Temple and Schur bounds for Cr₄Fe as a 5-site fragment of the triangular lattice

Sites 1, 3, 4, 5 are Cr³⁺ (s = 3/2); site 2 is Fe³⁺ (s = 5/2). H = Σ J Sᵢ·Sⱼ over 6 bonds (model values, cm⁻¹):
J = 30 on 1–2, 2–3, 2–4
J = 11 on 4–5
J = 10 on 3–5
J = 9 on 3–4
Bound E(S), the lowest energy of total spin S, and find the ground state's spin.

Bounds are rounded outwards (lower ones down, upper ones up), and the squared elements w and the terms of Schur's sum are rounded up. Errors and differences come from the printed numbers.

With S(…) summing spins, H is H₀ = 9 S₃·S₄ + 30 S(1,3,4)·S₂ plus V = 10 S₃·S₅ + 11 S₄·S₅. If S(3,4), S(1,3,4) and S(1,2,3,4) have spins a, b and c, H₀ has Kambe's levels ε = 4.5 a(a+1) − 15 b(b+1) + 15 c(c+1) − 165. Piece by piece,
  10 S₅·S(3,4) ≥ −10×(3/2)×(3 + 1) = −60
  S₄·S₅ ≥ −(3/2)×(3/2 + 1) = −3.75
Pairs in several pieces get their full J: 10 + 1 = 11 on 4–5. So V ≥ −60 − 3.75 = −63.75.

By Weyl, a sector's nth level is at least its nth ε − 63.75; ρ is this bound for n = 2. Its first Kambe state has ⟨H⟩ = η ≥ E, where each bond of V adds J × projection factors × the dot product of the groups it joins. V's squared elements w to other states follow from 6j symbols, and only nonzero ones are listed. Temple gives E ≥ η − Σw/(ρ − η) if η < ρ. The Schur complement gives E ≥ L if L < ρ and Σ w/(ε − 63.75 − L) ≤ η − L.

S = 1/2, 21 multiplets: (a, b, c) = (3, 9/2, 2) at ε = −392.25, (2, 7/2, 1) at −344.25, (3, 7/2, 1) at −317.25, (2, 7/2, 2) at −284.25, …
  η = −392.25 + 10×(11/18)×(−9/2) + 11×(11/18)×(−9/2) = −450, and ρ = −408.
  To (2, 7/2, 1) at −344.25: w = (10 − 11)²×45/128 < 0.3516
  To (3, 7/2, 1) at −317.25: w = (10 + 11)²×15/128 < 51.68
  To (2, 7/2, 2) at −284.25: w = (10 − 11)²×75/128 < 0.586
  To (3, 7/2, 2) at −257.25: w = (10 + 11)²×25/128 < 86.14
  Temple: E ≥ −450 − 138.7576/42 ≥ −453.31.
  Schur: L = −451.41 works, as 0.3516/43.41 + 51.68/70.41 + 0.586/103.41 + 86.14/130.41 ≤ 0.009 + 0.734 + 0.006 + 0.661 = 1.41 ≤ 1.41.

S = 3/2, 36 multiplets: (a, b, c) = (3, 9/2, 2) at ε = −392.25, (2, 7/2, 1) at −344.25, (3, 7/2, 1) at −317.25, (3, 9/2, 3) at −302.25, …
  η = −392.25 + 10×(11/18)×(−3) + 11×(11/18)×(−3) = −430.75, and ρ = −408.
  To (2, 7/2, 1) at −344.25: w = (10 − 11)²×9/8 = 1.125
  To (3, 7/2, 1) at −317.25: w = (10 + 11)²×3/8 < 165.4
  To (3, 9/2, 3) at −302.25: w = (10 + 11)²×55/144 < 168.5
  To (2, 7/2, 2) at −284.25: w = (10 − 11)²×25/96 < 0.2605
  To (3, 7/2, 2) at −257.25: w = (10 + 11)²×25/288 < 38.29
  To (2, 7/2, 3) at −194.25: w = (10 − 11)²×1/96 < 0.01042
  To (3, 7/2, 3) at −167.25: w = (10 + 11)²×1/288 < 1.532
  Temple: E ≥ −430.75 − 375.11792/22.75 ≥ −447.24.
  Schur: L = −436.51 works, as 1.125/28.51 + 165.4/55.51 + 168.5/70.51 + 0.2605/88.51 + 38.29/115.51 + 0.01042/178.51 + 1.532/205.51 ≤ 0.04 + 2.98 + 2.39 + 0.003 + 0.332 + 0.001 + 0.008 = 5.754 ≤ 5.76.

S = 5/2, 43 multiplets: (a, b, c) = (3, 9/2, 2) at ε = −392.25, (2, 7/2, 1) at −344.25, (3, 7/2, 1) at −317.25, (3, 9/2, 3) at −302.25, …
  η = −392.25 + 10×(11/18)×(−1/2) + 11×(11/18)×(−1/2) = −1196/3, between −398.6667 and −398.6666, and ρ = −408.
  To (2, 7/2, 1) at −344.25: w = (10 − 11)²×189/128 < 1.4766
  To (3, 7/2, 1) at −317.25: w = (10 + 11)²×63/128 < 217.06
  To (3, 9/2, 3) at −302.25: w = (10 + 11)²×440/567 < 342.23
  To (2, 7/2, 2) at −284.25: w = (10 − 11)²×25/3456 < 0.0072338
  To (3, 7/2, 2) at −257.25: w = (10 + 11)²×25/10368 < 1.0634
  To (2, 7/2, 3) at −194.25: w = (10 − 11)²×4/189 < 0.021165
  To (3, 7/2, 3) at −167.25: w = (10 + 11)²×4/567 < 3.1112
  Temple fails, as η ≥ ρ.
  Schur: L = −413.04 works, as 1.4766/5.04 + 217.06/32.04 + 342.23/47.04 + 0.0072338/65.04 + 1.0634/92.04 + 0.021165/155.04 + 3.1112/182.04 ≤ 0.293 + 6.7747 + 7.2753 + 0.0002 + 0.0116 + 0.0002 + 0.0171 = 14.3721 ≤ 14.3733.

S = 7/2, 40 multiplets: (a, b, c) = (3, 9/2, 2) at ε = −392.25, (3, 9/2, 3) at −302.25, (2, 7/2, 2) at −284.25, (3, 7/2, 2) at −257.25, …
  η = −392.25 + 10×(11/18)×3 + 11×(11/18)×3 = −353.75, and ρ = −366.
  To (3, 9/2, 3) at −302.25: w = (10 + 11)²×275/336 < 361
  To (2, 7/2, 2) at −284.25: w = (10 − 11)²×25/96 < 0.2605
  To (3, 7/2, 2) at −257.25: w = (10 + 11)²×25/288 < 38.29
  To (2, 7/2, 3) at −194.25: w = (10 − 11)²×5/224 < 0.02233
  To (3, 7/2, 3) at −167.25: w = (10 + 11)²×5/672 < 3.282
  Temple fails, as η ≥ ρ.
  Schur: L = −380.08 works, as 361/14.08 + 0.2605/32.08 + 38.29/59.08 + 0.02233/122.08 + 3.282/149.08 ≤ 25.64 + 0.009 + 0.649 + 0.001 + 0.023 = 26.322 ≤ 26.33.

Diagonalization certifies −451.05676 ≤ E(1/2) ≤ −451.05675. Errors from that upper end, relative to η − E ≈ −450 + 451.05675 = 1.05675, with Schur and Ritz keeping the lowest Kambe states exactly:
  Weyl: ≥ −456 (468%)
  Temple: ≥ −453.31 (213%)
  1 state: ≥ −451.41 (33%), ≤ −450 (100%)
  2 states: ≥ −451.41 (33%), ≤ −450.00 (100%)
  3 states: ≥ −451.140 (7.9%), ≤ −450.58 (45%)
  6 states: ≥ −451.0610 (0.40%), ≤ −451.043 (1.3%)
  9 states: ≥ −451.05701 (0.025%), ≤ −451.0553 (0.14%)
Second-order perturbation theory, −450 − 0.3516/48 − 51.68/75 − 0.586/108 − 86.14/135 ≈ −451.34, is too low by 27% of η − E.

For other spins Weyl gives E(9/2) ≥ −366 from (3, 9/2, 3), E(11/2) ≥ −246 from (3, 9/2, 4), E(13/2) ≥ −96 from (3, 9/2, 5), and no less for the rest. So S = 1/2 is lowest, by between −436.51 + 451.05675 = 14.54675 and −430.75 + 451.05676 = 20.30676 cm⁻¹.